Boundary terms in a cluster bound for the extended Hubbard model of poly(1,4-naphthylene)

An infinite chain of C10H6 units is modelled by one π orbital on each of the sites A, B, C, D, E, F, G, L, M, O (carbon). Each cell's bonds, with the far end's cell offset in brackets, are of eight types:
  α: A–B, C–D, with t = 2.4
  β: A–F, D–E, with t = 2.4
  γ: B–C, with t = 2.4
  δ: E–F, with t = 2.4
  ζ: E–G, F–O, with t = 2.4
  θ: G–L, M–O, with t = 2.4
  ι: L–M, with t = 2.4
  ν: D–A(1), with t = 2.2
Coordination numbers are 3 for A, D, E and F, and 2 for B, C, G, L, M and O.

  H = Σ_bonds [−t T_ij + V q_i q_j] + Σ_sites (U/2) q_i²,

with T_ij = Σ_σ (c†_iσ c_jσ + h.c.) and q_i = n_i − 1. Here V = 3 and U = 8. Energies are in eV. There are n = 11/10 electrons per site, or 11 per cell (the neutral chain has 10 per cell, so it is doped), and e is the ground-state energy per site.

Take the clusters I = A0 B0 F0 L0 M0 O0 and II = B0 C0 D0 E0 F0 A1, with sites numbered 1 to 6 in that order. Sites are named by position, so B1 is site B of cell 1. Which equalities between the means of equivalent operators raise their lower bound on e most, starting from equal weights?

Bounds are rounded outwards (lower ones down, upper ones up). Gaps and percentages come from the printed numbers.

Averaging a ground state over the lattice's symmetries keeps its energy and gives equivalent terms equal means. The equivalent sites are A ~ D, B ~ C, E ~ F, G ~ O and L ~ M. So if a cluster operator h has the same total coefficient, for each type of term, as one cell of H − μ Σ q_i, then 10e − μ = ⟨h⟩, which is at least the lowest level λ of h over all sectors of particle number and Sᶻ. Each bound has its own best μ, and a cluster's means refer to a mixture of the lowest states of h with the right density. Cluster I has the bonds α 12, β 13, ζ 36, θ 56, ι 45. Cluster II has the bonds α 23, β 34, γ 12, δ 45, ν 36. Equal weights on all their symmetric copies give
  h on I = −2.4(T_12 + T_13 + T_45) − 4.8(T_36 + T_56) + (8/3)(q_1² + q_2² + q_3²) + 8 q_6² + 4(q_4² + q_5²) + 3(q_1 q_2 + q_1 q_3 + q_4 q_5) + 6(q_3 q_6 + q_5 q_6) − μ[(2/3)(q_1 + q_2 + q_3) + 2 q_6 + (q_4 + q_5)],
  h on II = −2.4(T_12 + T_23 + T_34 + T_45) − 2.2 T_36 + (8/3)(q_1² + q_2² + q_3² + q_4² + q_5² + q_6²) + 3(q_1 q_2 + q_2 q_3 + q_3 q_4 + q_3 q_6 + q_4 q_5) − μ[(2/3)(q_1 + q_2 + q_3 + q_4 + q_5 + q_6)],
and, adding the two λ, e ≥ −2.8200 at μ ≈ 2.95. The largest sector has 400 states. Some of the means that should agree are (uncertified)
  q_1² in I 0.488, q_3² in II 0.455, q_6² in II 0.383;
  q_2² in I 0.385, q_1² in II 0.394, q_2² in II 0.427;
  q_3² in I 0.502, q_4² in II 0.427, q_5² in II 0.394;
  q_4² in I 0.384, q_5² in I 0.454;
  T_12 in I 1.454, T_23 in II 0.718;
  q_1 q_2 in I −0.247, q_2 q_3 in II −0.137;
  T_13 in I 0.994, T_34 in II 0.718;
  q_1 q_3 in I −0.223, q_3 q_4 in II −0.137;
  q_1 in I 0.119, q_3 in II 0.000, q_6 in II 0.000;
  q_2 in I 0.212, q_1 in II 0.000, q_2 in II 0.000;
  q_4 in I 0.323, q_5 in I 0.001.

Upper bounds come from trial states. Uncorrelated sites, filled at random so as to minimize just the on-site terms, have energy 0.436. A Hartree–Fock state with no appreciable local spins and about equal densities on equivalent sites gives e ≤ −1.8044. Matrix-product states of bond dimension 16, 40 and 100 give e ≤ −1.8275, −1.9427 and −2.0056. A gap is the distance from a lower bound to −2.0056, relative to the energy 0.436 + 2.0056 = 2.4416 gained over the uncorrelated sites.

If operators O₁ and O₂ are equivalent in the lattice, a multiple of O₁ − O₂ may be added to h, and the best one forces ⟨O₁⟩ = ⟨O₂⟩. We write X_ij = Σ_σ (c†_iσ c_jσ + h.c.)(n_i,−σ − ½) and Y_ij = Σ_σ (c†_iσ c_jσ + h.c.)(n_i,−σ − n_j,−σ)². For the five types of operator whose means disagree most, among simple ones on up to three orbitals, imposing just the most violated relation gives
  T_12 in I − T_23 in II, with mean 0.736: e ≥ −2.7767;
  Y_12 in I − Y_23 in II, with mean 0.646: e ≥ −2.7964;
  X_45 in I − X_54 in I, with mean 0.413: e ≥ −2.7967;
  q_3² T_12 in I − q_4² T_23 in II, with mean 0.407: e ≥ −2.7874;
  q_4 q_5² in I − q_5 q_4² in I, with mean 0.334: e ≥ −2.7960.
Each step below makes such trials and keeps the best, reoptimizing all coefficients. An arrow is a translation, and ~ another symmetry.
step | O₁ | O₂ | their sites | ⟨O₁⟩, ⟨O₂⟩ before | both after | lower bound | its rise as a share of the starting gap
1 | T_12 in I | T_23 in II | A0 B0 ~ C0 D0 | 1.454, 0.718 | 1.056 | −2.7767 | 5.3%
2 | q_4 q_5² in I | q_5 q_4² in I | L0 M0 ~ M0 L0 | 0.189, −0.172 | 0.006 | −2.7401 | 4.5%
3 | T_13 in I | T_34 in II | A0 F0 ~ D0 E0 | 1.119, 0.664 | 0.880 | −2.7242 | 2.0%
4 | q_2² in II | q_2² in I | C0 ~ B0 | 0.466, 0.228 | 0.430 | −2.7123 | 1.5%
5 | q_2 T_13 in I | q_2 T_34 in II | B0 A0 F0 ~ C0 D0 E0 | 0.344, −0.003 | 0.059 | −2.7021 | 1.3%
6 | X_12 in I | X_32 in II | A0 B0 ~ D0 C0 | 0.264, 0.032 | 0.080 | −2.6937 | 1.0%
7 | T_15 in II | T_24 in II | B0 F0 ~ C0 E0 | 0.306, −0.035 | 0.093 | −2.6872 | 0.8%
8 | q_1² in I | q_6² in II | A0 → A1 | 0.547, 0.303 | 0.388 | −2.6810 | 0.8%
9 | q_6 q_3² in II | q_3 q_6² in II | A1 D0 ~ D0 A1 | 0.114, −0.070 | 0.014 | −2.6758 | 0.6%

Steps 2, 5, 6, 7 and 9 bring in operators that h did not contain. Rounded to three decimals, the final certificate, at μ = 2.853, adds to h
  2.047(T_12 in I − T_23 in II) + 1.473(q_4 q_5² in I − q_5 q_4² in I) + 0.819(T_13 in I − T_34 in II) + 1.506(q_2² in II − q_2² in I) + 1.013(q_2 T_13 in I − q_2 T_34 in II) + 0.823(X_12 in I − X_32 in II) + 0.428(T_15 in II − T_24 in II) + 0.698(q_1² in I − q_6² in II) + 0.521(q_6 q_3² in II − q_3 q_6² in II).
With 0, 1, 2, … electrons the lowest levels are about 61.31, 32.29, 13.63, 1.94, −7.28, −12.61, −14.333, −14.333, −13.33, −9.92, −3.74, 7.75, 27.07 on I; 43.22, 25.24, 9.53, 0.03, −7.30, −12.00, −15.278, −15.278, −14.03, −11.07, −5.94, 4.87, 20.40 on II. The proved minima give e ≥ [−14.3331 − 15.2777 + 2.853]/10 ≥ −2.6758.

Optimizing the weights of H's terms imposes 18 relations and gives −2.6138. Whole families, with S_i the spin at i, P_ij = c†_i↑ c†_i↓ c_j↓ c_j↑ + h.c., S_ij = ½ c†_i σ c_j + h.c. (σ being the Pauli matrices) and R_kij = c†_k↑ c†_k↓ (c_i↓ c_j↑ + c_j↓ c_i↑) + h.c., add to that:
family | more relations | lower bound | share of that gap closed
+ T_ij | 3 | −2.6026 | 1.8%
+ R_kij | 9 | −2.6027 | 1.8%
+ q_k T_ij | 9 | −2.6028 | 1.8%
+ q_k² T_ij | 9 | −2.6032 | 1.7%
+ S_k·S_ij | 9 | −2.6033 | 1.7%
+ Y_ij | 5 | −2.6045 | 1.5%
+ q_k S_i·S_j | 9 | −2.6060 | 1.3%
+ X_ij | 14 | −2.6113 | 0.4%
+ q_i q_j | 3 | −2.6119 | 0.3%
+ q_i q_j² | 14 | −2.6122 | 0.3%
+ q_i² q_j² | 5 | −2.6122 | 0.3%
+ q_k q_i q_j | 3 | −2.6127 | 0.2%
+ P_ij | 5 | −2.6127 | 0.2%
+ S_i·S_j | 5 | −2.6128 | 0.2%
+ q_k² S_i·S_j | 9 | −2.6130 | 0.1%
+ the families on up to two orbitals together | 54 | −2.5977 | 2.6%
+ the families on up to three orbitals together | 111 | −2.5945 | 3.2%
The first eight families' largest mismatches at the optimized weights are T_15 in II 0.312 against T_24 in II −0.078; R_514 in II 0.129 against R_425 in II −0.030; q_4 T_25 in II 0.008 against q_5 T_14 in II −0.118; q_4² T_15 in II 0.151 against q_5² T_24 in II −0.038; S_4·S_25 in II 0.026 against S_5·S_14 in II −0.103; Y_15 in II 0.133 against Y_24 in II −0.032; q_4 S_1·S_2 in II 0.007 against q_5 S_1·S_2 in II −0.034; X_12 in I 0.129 against X_32 in II 0.071.
The last row took 28 s from a warm start, and the nine chosen relations reach 64% of its gain over their starting point.

The gap 0.5889 of the best bound splits among the terms of H by the difference of their uncertified means:
term | coefficient per site | mean in the bound | in the best trial state | part of the gap
q_i² on A and D | 0.8 | 0.446 | 0.423 | −0.018
q_i² on B and C | 0.8 | 0.401 | 0.387 | −0.011
q_i² on E and F | 0.8 | 0.458 | 0.424 | −0.027
q_i² on G and O | 0.8 | 0.446 | 0.388 | −0.046
q_i² on L and M | 0.8 | 0.397 | 0.386 | −0.009
T_ij on α bonds | −0.48 | 1.160 | 1.042 | 0.057
q_i q_j on α bonds | 0.6 | −0.189 | −0.148 | 0.025
T_ij on β bonds | −0.48 | 0.889 | 0.988 | −0.048
T_ij on γ bonds | −0.24 | 1.401 | 1.270 | 0.031
q_i q_j on γ bonds | 0.3 | −0.226 | −0.178 | 0.014
T_ij on δ bonds | −0.24 | 1.688 | 0.859 | 0.199
q_i q_j on δ bonds | 0.3 | −0.355 | −0.128 | 0.068
T_ij on ζ bonds | −0.48 | 1.501 | 1.117 | 0.184
q_i q_j on ζ bonds | 0.6 | −0.291 | −0.168 | 0.074
T_ij on θ bonds | −0.48 | 1.077 | 1.154 | −0.037
T_ij on ι bonds | −0.24 | 1.385 | 1.251 | 0.032
T_ij on ν bonds | −0.22 | 1.117 | 0.802 | 0.069
q_i q_j on ν bonds | 0.3 | −0.181 | −0.106 | 0.023
Three smaller terms, not listed, make up 0.009.

Result: −2.5945 ≤ e ≤ −2.0056 eV, a gap of 24%. The lower bound comes from adding the families on up to three orbitals together, by a separate certificate that is not shown. The best mean-field energy found, −1.8044, is too high by 0.2012 to 0.7901.